Sum-rule bounds on the polarizability of trans-FNNF

FNNF is a chain F–N–N–F with dihedral angle τ (0° is cis), with its middle bond along z, lying in the yz plane when planar. It has F–N = 1.37 Å, N–N = 1.22 Å, ∠FNN = 106° and τ = 180°. Ĥ is the Coulomb Hamiltonian of 8 electrons (24 more are frozen) in 8 orbitals: 6ag² 6bu² 2au² 7ag² of Hartree–Fock (RHF) in aug-cc-pVDZ, and the 4 virtual combinations spanning their coupled response to an electric field along z. Its rounded integrals define a finite-basis problem, not the continuum one. Energies are in Eh, with totals counted from E(RHF) = −307.628 Eh. The Fock levels are 6ag −0.699 (92% on F), 6bu −0.651 (62% on F), 2au −0.551 (65% on N), 7ag −0.550 (79% on N), v₁ 0.086 (96% on N), v₂ 0.221, v₃ 0.572 and v₄ 0.756. Percentages are uncertified weights of orbitals on sets of like atoms and, below, of vectors in excitations i → a of the RHF determinant (only the largest are listed).

ψ is the lowest of 480 ¹Ag states (in C₂h). An excited state n, at ω above it, has strength s = |⟨n|Z|ψ⟩|², where Z sums the electrons' coordinates. Bound α_zz = 2Σs/ω in atomic units, from the sums m_k = Σsωᵏ, which are expectation values in ψ, and a sharp floor under ω. Bounds are rounded outwards. Widths are taken from the printed bounds; other table entries, intermediate steps and diagnostics use unrounded values.

Z takes ψ into 444 excited ¹Bu states, as 35% 2au → v₁, 23% 7ag → v₂ and 12% 6ag → v₃. The lowest (82% 2au → v₁) has ω ≥ Δ = 0.429. Both ψ and Δ come from an untimed diagonalization, and are then verified. The sums are m₀ = 4.76259, m₁ = 3.03455, m₂ = 2.19025 and m₃ = 1.79533. Putting every ω at Δ gives Unsöld's α_zz ≤ 2m₀/Δ = 9.5252/0.429 ≈ 22.3. The mean is a₁ = m₁/m₀ = 0.63716, so by convexity α_zz ≥ 9.5252/0.63716 ≈ 14.9. With the variance b₁² = m₂/m₀ − a₁² ≈ 0.05391, the worst case is a 2×2 matrix with elements a₁, b₁ and a* that has one level at Δ. That needs a* = 0.429 + 0.05391/(0.63716 − 0.429) ≈ 0.6880, so α_zz ≤ 9.5252/(0.63716 − 0.05391/0.6880) ≈ 17.1. From m₃ the true element is a₂ ≈ 0.9200, and 9.5252/(0.63716 − 0.05391/0.9200) ≈ 16.46 is a lower bound again. In general the sums through m_2k fix k Lanczos steps, and α_zz = 2m₀/(a₁ − b₁²/(a₂ − b₂²/…)). As the derivatives of 1/ω alternate in sign, this is too low when cut off after a_k (Gauss), and too high when closed by the a* that puts a pole at Δ (Radau):
k | a_k | b_k | a* | α_zz ≥ | ≤ | width/middle
1 | 0.6372 | 0.2322 | 0.6880 | 14.9 | 17.1 | 14%
2 | 0.9200 | 0.3463 | 0.9457 | 16.46 | 16.74 | 1.7%
3 | 1.889 | 0.7635 | 1.047 | 16.587 | 16.647 | 0.36%
4 | 1.885 | 0.9331 | 1.467 | 16.614 | 16.632 | 0.11%
5 | 2.380 | 0.9281 | 1.373 | 16.6228 | 16.6272 | 0.026%

The 5 steps take 1 ms. At k = 2, Gauss puts the rounded strengths 3.620 at 0.507 and 1.143 at 1.050, and Radau 2.200 at 0.429, 2.283 at 0.754 and 0.279 at 1.320. The uncertified spectrum's main lines are 0.626 at 0.430 (82% 2au → v₁), 1.93 at 0.471 (76% 7ag → v₂) and 0.920 at 0.640 (94% 6ag → v₂). Radau's pole at Δ gives 61% of its bound, but the real level only 18% of α_zz. The upper side has 40% of the unrounded slack. The oscillator strengths sum to 2m₁ = 6.07, against 8 active electrons.

For comparison, coupled Hartree–Fock with all electrons and all of aug-cc-pVDZ gives α_zz = 24.3 (uncertified). At a frequency ν < 0.429, 2/ω becomes 1/(ω − ν) + 1/(ω + ν). At k = 5, the ν² coefficient of α_zz lies in [62.38, 62.74], and α_zz(ν) in:
ν | k = 1 | k = 2 | k = 5
0.13 | [15.5, 18.4] | [17.50, 17.97] | [17.760, 17.773]
0.26 | [17.9, 24.7] | [21.7, 23.6] | [22.61, 22.74]
0.39 | [23.9, 76.8] | [37.5, 67.9] | [46.7, 55.0]

Changing F–N from 1.37 Å, with new orbitals:
F–N | Δ | m₀ | a₁ | b₁ | α_zz at k = 1 | at k = 5
1.20 Å | 0.411 | 4.577 | 0.6280 | 0.244 | [14.5, 17.0] | [16.5098, 16.5145]
1.50 Å | 0.371 | 4.761 | 0.6111 | 0.242 | [15.5, 18.5] | [17.5145, 17.5230]

So α_zz rises at each step from 1.20 Å to 1.50 Å.